Li₅¹⁴⁺ as a square pyramid: a lower bound from the local energy, built term by term

An electron moves around these fixed nuclei, with positions (x, y, z) in bohr:
  1: charge 3 at (0, 0, 0.56)
  2: charge 3 at (0.71, 0, −0.14)
  3: charge 3 at (0, 0.71, −0.14)
  4: charge 3 at (−0.71, 0, −0.14)
  5: charge 3 at (0, −0.71, −0.14)
E is the ground-state energy. In atomic units, without the constant repulsion between the nuclei, H = −∇²/2 + V, where V is the sum over the nuclei of −(charge)/(distance from the nucleus). Write Δ for ∇².
A variational calculation with many Gaussians gives E ≈ −18.42 (computed). The task is to prove a lower bound without a basis set.

Terms that are alike share a coefficient, and are written as sums:
  Σ is over all the nuclei
  Σ_A is over nucleus 1
  Σ_B is over nuclei 2, 3, 4 and 5
  Σ_K is over the pairs (1, 2), (1, 3), (1, 4) and (1, 5), 1.0 apart
  Σ_L is over the pairs (2, 3), (2, 5), (3, 4) and (4, 5), 1.0 apart
  Σ_M is over the pairs (2, 4) and (3, 5), 1.4 apart
  Σ_T is over the triples (1, 2, 3), (1, 2, 5), (1, 3, 4) and (1, 4, 5)
  Σ_U is over the triples (1, 2, 4) and (1, 3, 5)
Inside a sum, a, b and d are the electron's distances from the first, second and third nucleus. So |∇a| = 1 and Δa = 2/a, and c = ∇a·∇b is the cosine of the angle between the directions to the two nuclei. Also r² = x² + y² + z².

The local energy of φ = exp(−S) is
  W = Hφ/φ = V + ΔS/2 − |∇S|²/2.
For any state ψ, integration by parts gives ⟨ψ|H − W|ψ⟩ = ∫|∇ψ − ψ∇φ/φ|²/2 ≥ 0, so E ≥ inf W (Barta's inequality). Here S must be finite inside the region. It may have cusps, but no kink across a surface, which would add a delta function to W. W is concave in the coefficients of S, so optimizing them is a convex problem with one constraint for each configuration, and only a few constraints are active. Adding a multiple of f to S changes W at the rate Δf/2 − ∇S·∇f. It can raise the best bound by at most its coefficient times the sum of these rates, weighted by the active constraints' Lagrange multipliers. Limits are for ε → 0⁺. Where W diverges, the constraint is that its leading coefficient is not negative, and the rates are those of that coefficient. The rates use the printed coefficients. Multipliers and optimized values are only computed. The multipliers add up to 1, apart from those where W diverges, and negligible ones are left out. “Proved” means that W ≥ the bound was verified for all configurations by interval arithmetic on boxes, with 1/r as a coordinate far away, and with each pole bounded through its coefficient. Proved bounds are rounded down, and the gaps and their percentages come from the bounds and E as printed.

Start with S = α Σ_A(a) + β Σ_B(a), a product of orbitals on all the nuclei. W's poles at the nuclei must not be negative, so α ≥ 3 and β ≥ 3. But far away all the ∇a are parallel, so |∇S|² tends to at least 225, and the best bound is only −225/2. S needs each cusp only near its own nucleus.

Each new term comes from a scan of simple ones, with additive constants sized from the variational calculation. Every candidate in turn is added, with all the coefficients roughly optimized, and one is picked by how close its bound comes to the computed E, with a penalty for a long formula. The other candidates shown are sampled afterwards, favouring those that gain, but leaving out any that beat it or nearly tie. Pairs of the candidates shown are tried too, though some may be skipped. A pair is kept only if it looks clearly better than those tried that include the term picked and have no tiny coefficient. The search also tries dropping a term that it added earlier. These tries are reported only when they are adopted.

Round 1. About 140 candidates are tried for a term γf, including these:
  f = Σ_A(a²/(2 + a)), Δf = Σ_A(6/(2 + a) − 6a/(2 + a)² + 2a²/(2 + a)³).
  f = Σ_L(ln(a + b)), Δf = Σ_L(2/(a(a + b)) + 2/(b(a + b)) − 2(1 + c)/(a + b)²).
  f = 1/Σ(a), for which, with m for the sum, ∇m = Σ((1)∇a), Δm = Σ(2/a) and Δf = 2|∇m|²/m³ − Δm/m².
  f = Σ_T(ln(a² + b² + d²)).
  f = ln(1.5 Σ_A(exp(−2.5a)) + Σ_B(exp(−2.5a))).
With all the coefficients optimized again:
  f | best γ | bound
  Σ_A(a²/(2 + a)) | −4.9 | −73.0
  Σ_L(ln(a + b)) | 3.3 | −42.6
  1/Σ(a) | −9.2 | −81.3
  Σ_T(ln(a² + b² + d²)) | no gain (meaning under about 1% of what is left to gain)
  ln(1.5 Σ_A(exp(−2.5a)) + Σ_B(exp(−2.5a))) | −1.5 | −19.2
Keep ln(1.5 Σ_A(exp(−2.5a)) + Σ_B(exp(−2.5a))), so that S = α Σ_A(a) + β Σ_B(a) + γ ln(1.5 Σ_A(exp(−2.5a)) + Σ_B(exp(−2.5a))).
With γ = −1.5, β = 0.28 and α = 0.1, E ≥ −19.22 is proved, which leaves a gap of 0.80 to the computed E.
At the optimum, the active constraints are:
  (1) (0, 0, −0.03), 0.59 from nucleus 1: multiplier 0.61
  (2) (0, 0.88, −0.12), 0.17 from nucleus 3: multiplier 0.2
  (3) (0, 0, 0.77), 0.21 from nucleus 1: multiplier 0.19

Round 2. About 130 candidates are tried for a term δf, including these:
  f = ln(0.7 Σ_A(exp(−6a)) + Σ_B(exp(−6a))).
  f = z/(0.5 + r²), Δf = 8r²z/(0.5 + r²)³ − 10z/(0.5 + r²)².
  f = ln(Σ(exp(−6a))), for which, with m for the sum, ∇m = Σ((−6 exp(−6a))∇a), Δm = Σ((36 − 12/a) exp(−6a)) and Δf = Δm/m − |∇m|²/m².
  f = Σ_M((a − b)²/(a + b)²), Δf = Σ_M(4(a − b)/(a(a + b)²) − 4(a − b)/(b(a + b)²) + 4(1 − c)/(a + b)² − 4(a − b)²/(a(a + b)³) − 4(a − b)²/(b(a + b)³) + 12(1 + c)(a − b)²/(a + b)⁴).
  f = ln(0.5 + r²), Δf = 6/(0.5 + r²) − 4r²/(0.5 + r²)².
With all the coefficients optimized again:
  f | rates at (1), (2), (3) | weighted sum | best δ | bound
  ln(0.7 Σ_A(exp(−6a)) + Σ_B(exp(−6a))) | 9.5, −7.2, −0.64 | 4.2 | 0.057 | −18.97
  z/(0.5 + r²) | 2.2, −0.46, −1.5 | 0.97 | 0.060 | −19.16
  ln(Σ(exp(−6a))) | 9.1, −7.2, −0.79 | 4.0 | 0.072 | −18.96
  Σ_M((a − b)²/(a + b)²) | 3.8, 0.035, 0.57 | 2.4 | 0.11 | −19.01
  ln(0.5 + r²) | 5.9, −4.9, −4.7 | 1.7 | 0.13 | −18.98
Keep ln(Σ(exp(−6a))), so that S = α Σ_A(a) + β Σ_B(a) + γ ln(1.5 Σ_A(exp(−2.5a)) + Σ_B(exp(−2.5a))) + δ ln(Σ(exp(−6a))).
With δ = 0.07, γ = −1.77, β = 0.21 and α = 0.07, E ≥ −18.97 is proved, which leaves a gap of 0.55.
At the optimum, the active constraints are:
  (1) (0.866, 0, 0.011), 0.22 from nucleus 2: multiplier 0.47
  (2) (0, 0, 0.06), 0.50 from nucleus 1: multiplier 0.33
  (3) (0, 0.33, −0.08), 0.38 from nucleus 3: multiplier 0.2

Round 3. About 130 candidates are tried for a term ηf, including these:
  f = Σ_A(√(0.2 + a²)), Δf = Σ_A(3/√(0.2 + a²) − a²/((0.2 + a²)√(0.2 + a²))).
  f = Σ_T(abd/(a + b + d)³).
  f = Σ_U(abd/(a + b + d)³).
  f = Σ_M(1/(a² + b²)), Δf = Σ_M(−12/(a² + b²)² + 8a²/(a² + b²)³ + 8b²/(a² + b²)³ + 16abc/(a² + b²)³).
  f = Σ_K(ab/(a + b)), Δf = Σ_K(2a/(b(a + b)) + 2b/(a(a + b)) + 2c/(a + b) − 2a(2 + c)/(a + b)² − 2b(2 + c)/(a + b)² + 4ab(1 + c)/(a + b)³).
  f = Σ_M(1/(a + b)), Δf = Σ_M(−2/(a(a + b)²) − 2/(b(a + b)²) + 4(1 + c)/(a + b)³).
With all the coefficients optimized again:
  f | rates at (1), (2), (3) | weighted sum | best η | bound
  Σ_A(√(0.2 + a²)) | −1.1, 1.3, 0.83 | 0.078 | 0.36 | −18.93
  Σ_T(abd/(a + b + d)³) | −0.076, −0.39, −0.16 | −0.20 | −0.82 | −18.82
  Σ_U(abd/(a + b + d)³) | −0.032, −0.25, −0.079 | −0.11 | −1.6 | −18.81
  Σ_M(1/(a² + b²)) | 4.0, −10, −5.9 | −2.6 | −0.053 | −18.83
  Σ_K(ab/(a + b)) | −3.0, 0.68, 1.2 | −0.95 | −0.14 | −18.87
  Σ_M(1/(a + b)) | 2.5, −2.7, −2.6 | −0.24 | −0.19 | −18.92
Keep Σ_U(abd/(a + b + d)³), so that S = α Σ_A(a) + β Σ_B(a) + γ ln(1.5 Σ_A(exp(−2.5a)) + Σ_B(exp(−2.5a))) + δ ln(Σ(exp(−6a))) + η Σ_U(abd/(a + b + d)³).
With η = −1.6, δ = 0.05, γ = −1.77, β = 0.204 and α = 0.08, E ≥ −18.83 is proved, which leaves a gap of 0.41.
At the optimum, the active constraints are:
  (1) (0.24, 0, −0.13), 0.47 from nucleus 2: multiplier 0.58
  (2) (0, 0.9, 0.03), 0.25 from nucleus 3: multiplier 0.41
  (3) (0, 0, −0.11), 0.67 from nucleus 1: multiplier 0.01
  (4) (ε, 0, 0.56), on nucleus 1: εW → α − 2.05γ − 5.94δ + 0.251η − 3 (to three digits), multiplier 0.4

Round 4. About 130 candidates are tried for a term ζf, including these:
  f = Σ_L(ln(a + b)).
  f = Σ_M((a − b)²/(a + b)²).
  f = ln(0.5 + r²).
  f = Σ_A(ln(0.2 + a²)), Δf = Σ_A(6/(0.2 + a²) − 4a²/(0.2 + a²)²).
  f = Σ_T(ln(a² + b² + d²)).
One more from the sample is left out, because its weighted sum of rates is unreliable.
With all the coefficients optimized again:
  f | rates at (1), (2), (3), (4) | weighted sum | best ζ | bound
  Σ_L(ln(a + b)) | 6.7, −10, 6.2, 0 | −0.15 | no gain
  Σ_M((a − b)²/(a + b)²) | 2.4, 1.5, 4.0, 0 | 2.0 | 0.042 | −18.73
  ln(0.5 + r²) | 4.2, −4.1, 5.3, 0 | 0.81 | 0.090 | −18.76
  Σ_A(ln(0.2 + a²)) | 0.034, −3.0, 0.13, 0 | −1.2 | −0.14 | −18.66
  Σ_T(ln(a² + b² + d²)) | 13.5, −16.1, 15.7, 0 | 1.4 | 0.016 | −18.80
Keep Σ_A(ln(0.2 + a²)), so that S = α Σ_A(a) + β Σ_B(a) + γ ln(1.5 Σ_A(exp(−2.5a)) + Σ_B(exp(−2.5a))) + δ ln(Σ(exp(−6a))) + η Σ_U(abd/(a + b + d)³) + ζ Σ_A(ln(0.2 + a²)).
With ζ = −0.14, η = −2.9, δ = 0.04, γ = −1.77, β = 0.191 and α = 0.34, E ≥ −18.68 is proved, which leaves a gap of 0.26.
At the optimum, the active constraints are:
  (1) (0.27, 0, −0.47), 0.55 from nucleus 2: multiplier 0.43
  (2) (0.3, 0, −0.1), 0.41 from nucleus 2: multiplier 0.33
  (3) (0, 0, 0.72), 0.16 from nucleus 1: multiplier 0.21
  (4) (0.2, 0.66, 0.17), 0.37 from nucleus 3: multiplier 0.03
  (5) (ε, 0, 0.56), on nucleus 1: εW → α − 2.05γ − 5.94δ + 0.251η − 3 (to three digits), multiplier 0.17

Round 5. About 120 candidates are tried for a term κf, including these:
  f = Σ_M(ln(a + b)), Δf = Σ_M(2/(a(a + b)) + 2/(b(a + b)) − 2(1 + c)/(a + b)²).
  f = Σ_K(ab/(0.2 + a + b)), Δf = Σ_K(2a/(b(0.2 + a + b)) + 2b/(a(0.2 + a + b)) + 2c/(0.2 + a + b) − 2a(2 + c)/(0.2 + a + b)² − 2b(2 + c)/(0.2 + a + b)² + 4ab(1 + c)/(0.2 + a + b)³).
  f = Σ_A(ln(0.5 + a²)), Δf = Σ_A(6/(0.5 + a²) − 4a²/(0.5 + a²)²).
  f = Σ_M(ln(0.5 + (a − b)²)), Δf = Σ_M(4(a − b)/(a(0.5 + (a − b)²)) − 4(a − b)/(b(0.5 + (a − b)²)) + 4(1 − c)/(0.5 + (a − b)²) + 8(a − b)²(c − 1)/(0.5 + (a − b)²)²).
  f = Σ_M(1/(a² + b²)).
  f = Σ_A(√(0.5 + a²)), Δf = Σ_A(3/√(0.5 + a²) − a²/((0.5 + a²)√(0.5 + a²))).
  f = 1/Σ(a).
With all the coefficients optimized again:
  f | rates at (1), (2), (3), (4), (5) | weighted sum | best κ | bound
  Σ_M(ln(a + b)) | −0.16, 4.0, −4.9, −2.0, 0 | 0.16 | 0.056 | −18.658
  Σ_K(ab/(0.2 + a + b)) | −1.7, 1.1, 3.6, −1.0, 3.3 | 0.92 | 0.060 | −18.621
  Σ_A(ln(0.5 + a²)) | −2.5, 0.83, 2.9, 0.026, 0 | −0.19 | −0.14 | −18.638
  Σ_M(ln(0.5 + (a − b)²)) | 6.8, 5.0, 6.5, −3.0, 0 | 5.8 | 0.0082 | −18.625
  Σ_M(1/(a² + b²)) | −0.043, −6.6, 4.4, 2.8, 0 | −1.2 | −0.016 | −18.650
  Σ_A(√(0.5 + a²)) | −1.35, 0.672, 1.08, 0.276, 0 | −0.12 | −0.15 | −18.647
  1/Σ(a) | 0.18, −0.45, 0.54, 0.24, −0.063 | 0.039 | 0.16 | −18.660
Keep Σ_K(ab/(0.2 + a + b)), so that S = α Σ_A(a) + β Σ_B(a) + γ ln(1.5 Σ_A(exp(−2.5a)) + Σ_B(exp(−2.5a))) + δ ln(Σ(exp(−6a))) + η Σ_U(abd/(a + b + d)³) + ζ Σ_A(ln(0.2 + a²)) + κ Σ_K(ab/(0.2 + a + b)).
With κ = 0.06, ζ = −0.17, η = −3.6, δ = 0.032, γ = −1.75, β = 0.185 and α = 0.315, E ≥ −18.627 is proved, which leaves a gap of 0.21.
The search went further, but those steps are left out, as each gained little or was not proved.

In all, S = 0.315 Σ_A(a) + 0.185 Σ_B(a) − 1.75 ln(1.5 Σ_A(exp(−2.5a)) + Σ_B(exp(−2.5a))) + 0.032 ln(Σ(exp(−6a))) − 3.6 Σ_U(abd/(a + b + d)³) − 0.17 Σ_A(ln(0.2 + a²)) + 0.06 Σ_K(ab/(0.2 + a + b))
gives E ≥ −18.627. The gap is 1.1% of the binding energy, −E.